¹⁰⁷Zr in the d5/2–s1/2–d3/2–g7/2 shell model with a surface delta force, spin 9/2

¹⁰⁷Zr is modelled as 17 neutrons outside an inert ⁹⁰Zr core, in the finite basis of the orbits 1d5/2, 2s1/2, 1d3/2 and 0g7/2 at ε = 0, 1.2, 2 and 2.2 MeV. They interact only through the surface delta force −4πA δ(Ω₁₂), with all radial integrals set to 1 and A = 0.25 MeV. Bound E, the lowest of the 23 levels with spin I = 9/2.

After allowing for any numerical error, bounds are rounded outwards (lower ones down, upper ones up). Gaps come from the printed numbers.

Some diagonal elements of the interaction V, in MeV:
s1/2–s1/2, J = 0: −0.25
s1/2–d3/2, J = 1, 2: 0, −0.20
s1/2–g7/2, J = 3, 4: 0, −0.22
d3/2–d3/2, J = 0, 2: −0.50, −0.10
d3/2–g7/2, J = 2…5: −0.51, 0, −0.16, 0
g7/2–g7/2, J = 0, 2, 4, 6: −1.00, −0.24, −0.12, −0.06
Between J = 0 pairs in d5/2, s1/2, d3/2, g7/2, V ≈ [−0.75, −0.43, −0.61, −0.87; −0.43, −0.25, −0.35, −0.50; −0.61, −0.35, −0.50, −0.71; −0.87, −0.50, −0.71, −1.00].

Average over all determinants of (d5/2)⁶ (s1/2)² (d3/2)⁴ (g7/2)⁵. Pair counts times means of the unrounded V are 15·(−0.150) for d5/2–d5/2, 12·(−0.125) for d5/2–s1/2, 24·(−0.125) for d5/2–d3/2, 30·(−0.125) for d5/2–g7/2, 1·(−0.250) for s1/2–s1/2, 8·(−0.125) for s1/2–d3/2, 10·(−0.125) for s1/2–g7/2, 6·(−0.167) for d3/2–d3/2, 20·(−0.125) for d3/2–g7/2 and 10·(−0.143) for g7/2–g7/2. With Σε = 21.4, this centroid, taken without regard to spin, is 3.47.

H is the sum over 136 pairs of V + (ε₁ + ε₂)/16, whose lowest eigenvalues are at least −2.331 (J = 0), −1.489 (J = 2), −0.814 (J = 4) and −0.256 (J = 6). So E ≥ 136·(−2.331) ≥ −317.02. By Sasaki's bound one pair state holds at most (17 − 1)/2 = 8 pairs, so filling the multiplets gives E ≥ 8·(−2.331) + 40·(−1.489) + 72·(−0.814) + 16·(−0.256) ≥ −140.92.

Minimizing ⟨H⟩ over two-body density matrices that obey necessary conditions gives a lower bound. Coupled to good angular momentum, the matrix has 94 entries, with ⟨I²⟩ = 99/4 (which fixes the spin only on average). D, Q and G require ⟨O†O⟩ ≥ 0 for O = aa, a†a† and a†a, and T1 and T2 require ⟨O†O + OO†⟩ ≥ 0 for a†a†a† and a†a†a, in blocks labelled by the rank of O. Where a row's optimum clearly violates a block not yet imposed, one is named.
conditions | blocks, largest size | E ≥ | gap | violated eigenvalue | time
D | 7, 8 | −187.49 | 7616% | G(1): −17 | 40 ms
DQ | 14, 8 | 0.84 | 83% | G(1): −0.13 | 60 ms
DG | 15, 13 | 1.47 | 58% | Q(0): −0.24 | 70 ms
DQG | 22, 13 | 1.77 | 46% | T2(1/2): −0.069 | 80 ms
+T1 | 31, 28 | 1.77 | 46% | T2(1/2): −0.069 | 0.2 s
+T2 | 41, 89 | 2.08 | 33% | – | 2 s
From above, diagonalization (53 states, 30 ms) gives 2.91. So 2.08 ≤ E ≤ 2.91 MeV, with the lower bound from the +T2 row, whose own certificate isn't printed. Gaps to that upper bound are shares of 2.50 MeV, the depth of V's lowest eigenvalue.

In the trial state, the DQG certificate's squares make up its gap of 1.14 MeV (G 87%, Q 13%). Of its 8 G blocks, these matter most. Listed, from unrounded values, are the lowest eigenvalue at the DQ optimum, the MeV lost if the block is dropped, its squares' value in the trial state, and the main transitions in its leading square.
block | eigenvalue | loss | value | transitions
(3) | −0.13 | 0.22 | 0.44 | 28% g7/2→g7/2, 16% g7/2→d5/2, 14% d3/2→d3/2
(1) | −0.13 | 0.056 | 0.22 | 57% d5/2→d5/2, 16% g7/2→d5/2, 9% s1/2→s1/2
(2) | −0.09 | 0.038 | 0.32 | 32% d3/2→d5/2, 20% s1/2→d5/2, 18% g7/2→d5/2

The orbits' occupations (uncertified), and the number of pairs in the fullest J = 0 state:
optimum | d5/2 | s1/2 | d3/2 | g7/2 | pairs
DQ | 5.81 | 1.86 | 3.48 | 5.86 | 2.18
DQG | 5.87 | 1.90 | 3.38 | 5.85 | 1.64
+T1 | 5.87 | 1.90 | 3.38 | 5.85 | 1.64
+T2 | 5.90 | 1.92 | 3.41 | 5.78 | 1.48
diagonalization | 5.94 | 1.92 | 3.06 | 6.08 | 0.98

With ⟨H⟩ ≤ 2.91 added, the last rung proves that the lowest state has, on average, 5.19 to 6.00 nucleons in d5/2, 1.10 to 2.00 in s1/2, 2.11 to 4.00 in d3/2 and 4.99 to 7.09 in g7/2.